Bounds on ground-state correlations in the extended Hubbard model on the square lattice with flux π at n = 1

Spin-½ electrons move on an infinite two-dimensional lattice with sites A and B in each cell. Each cell's bonds, with the far end's cell offset in brackets, are of two types:
  α: A–B, B–A(1,0), with t = 1
  β: A–A(0,1), with t = 1; B–B(0,1), with t = −1
Each site has four bonds.

  H = Σ_bonds [−t T_ij + V q_i q_j] + Σ_sites (U/2) q_i²,

with T_ij = Σ_σ (c†_iσ c_jσ + h.c.) and q_i = n_i − 1. Here V = −0.5 and U = 6. There is n = 1 electron per site, and e is the ground-state energy per site. What can be proved about ⟨q(A00)²⟩ and ⟨q(A00) q(A01)⟩ and about other local means, in any ground state averaged over the translations and point symmetries of H? Sites are named by position, so B10 is site B of cell (1,0).

Bounds and proved ranges are rounded outwards (lower ends down, upper ends up). Percentages and ratios come from the printed numbers.

Averaging also over spin rotations and the particle–hole symmetry changes none of the means bounded here. The state's expectation values (moments) have the given density, and obey four more kinds of constraint. Minimizing and maximizing a mean over all symmetric moments that do so is a semidefinite program, whose dual certifies the range. Symmetries may change signs of c, so within a type a hopping on a bond of opposite t counts with a minus sign.

Positivity: ⟨O†O⟩ ≥ 0 for every O on one bond, and for all linear combinations of the following. Operators are taken from windows: those of radius 0 to 3, counted in bonds, around the sites A00 A01 hold 2, 8, 18 and 32 sites. The largest supplies c_i; b_i. That of radius 1 supplies S_i; {n_i, n_i²}; c_i c_i; c†_i c_j; c_i c_j; q_i c_j; S_i c_j; c†_i c_j c_j; S_i S_j; S_i c_l. Here a pair i, j is a bond; l is two bonds from i; b_iσ = (2n_i,−σ − 1)c_iσ; S is the spin. Adjoints and all spin components are included. Positivity is also imposed for all O on the sites A00 B00 A01 B01. These involve 777 moments and give e ≥ −0.825.

Energy: a ground state lies below every trial state. Uncorrelated sites, filled at random so as to minimize just the on-site terms, have energy 0. A Hartree–Fock state in a doubled cell (local spins up to 0.40, hardly any net spin) gives e ≤ −0.601. Separate strips holding 7/8 of the bonds, in matrix-product states of bond dimension 120, give e ≤ −0.651. So the moments' energy is held below −0.651.

Stationarity: ⟨[H, O]⟩ = 0 for every number-conserving O. A search among O of low degree gave eight independent equations with no new moments.

Stability: the state is a ground state of H − μN for some chemical potential μ, so ⟨O†[H − μN, O]⟩ ≥ 0. This is imposed for linear combinations of one-site operators from the window of radius 1. Particle–hole symmetry allows μ = 0, so they may add or remove particles. For Hermitian O it is the sum rule ⟨[O, [H, O]]⟩ ≥ 0:
  O = q(A00) gives 2⟨T(A00,B00)⟩ + 2⟨T(A00,A01)⟩ ≥ 0.

The table has the proved ranges as constraints are added, and then as some are weakened again.
constraints | ⟨q(A00)²⟩ | ⟨q(A00) q(A01)⟩ | seconds
single bonds and energy | 0.007 to 0.728 | −0.728 to 0.523 | <0.1
positivity and energy | 0.067 to 0.385 | −0.149 to 0.082 | 7
+ stationarity | 0.127 to 0.356 | −0.131 to 0.073 | 6
+ stability | 0.127 to 0.356 | −0.122 to 0.068 | 7
all four, with the mean-field ceiling −0.601 | 0.112 to 0.376 | −0.128 to 0.083 | 7
no energy ceiling | 0.000 to 0.407 | −0.133 to 0.145 | 5
no energy ceiling and no stability | 0.000 to 1.000 | −0.943 to 1.000 | 4
For ⟨q(A00)²⟩, stationarity narrows the range by 28%. With no ceiling it is 1.8 times as wide, and there stability cuts 59% of the range. For ⟨q(A00) q(A01)⟩, stationarity narrows the range by 12%, and stability then narrows it by 6.9%. With no ceiling it is 1.5 times as wide, and there stability cuts 86% of the range.

With all constraints, and P_ij = c†_i↑ c†_i↓ c_j↓ c_j↑ + h.c., the proved ranges are these, beside uncertified values.
mean | bonds apart | proved range | best trial state | mean field
⟨q(A00)²⟩ | 0 | 0.127 to 0.356 | 0.194 | 0.177
⟨T(A00,A01)⟩ | 1 | 0.324 to 0.995 | 0.615 | 0.588
⟨T(A00,B00)⟩ | 1 | 0.325 to 1.004 | 0.654 | 0.588
⟨S(A00)·S(B00)⟩ | 1 | −0.403 to 0.095 | −0.195 | −0.194
⟨S(A00)·S(A01)⟩ | 1 | −0.403 to 0.094 | −0.211 | −0.194
⟨S(B00)·S(B10)⟩ | 2 | −0.477 to 0.205 | 0.042 | 0.162
⟨S(A00)·S(A02)⟩ | 2 | −0.458 to 0.206 | 0.032 | 0.162
⟨S(A00)·S(B01)⟩ | 2 | −0.284 to 0.197 | 0.059 | 0.162
⟨q(A00) q(A01)⟩ | 1 | −0.122 to 0.068 | −0.039 | −0.043
⟨q(A00) q(B00)⟩ | 1 | −0.128 to 0.076 | −0.033 | −0.043
⟨q(B00) q(B10)⟩ | 2 | −0.211 to 0.208 | −0.003 | −0.001
⟨q(A00) q(B01)⟩ | 2 | −0.132 to 0.123 | −0.007 | 0.000
⟨q(A00) q(A02)⟩ | 2 | −0.165 to 0.153 | −0.002 | −0.001
⟨P(A00,B00)⟩ | 1 | −0.029 to 0.118 | 0.036 | 0.043
⟨P(A00,A01)⟩ | 1 | −0.024 to 0.109 | 0.040 | 0.043

The sign of the spin correlation is left open for ⟨S(A00)·S(B00)⟩, ⟨S(A00)·S(A01)⟩, ⟨S(B00)·S(B10)⟩, ⟨S(A00)·S(A02)⟩ and ⟨S(A00)·S(B01)⟩. The ranges exclude none of the mean-field values. The energy itself is known to 27% of the 0.651 gained over the uncorrelated sites: −0.825 ≤ e ≤ −0.651.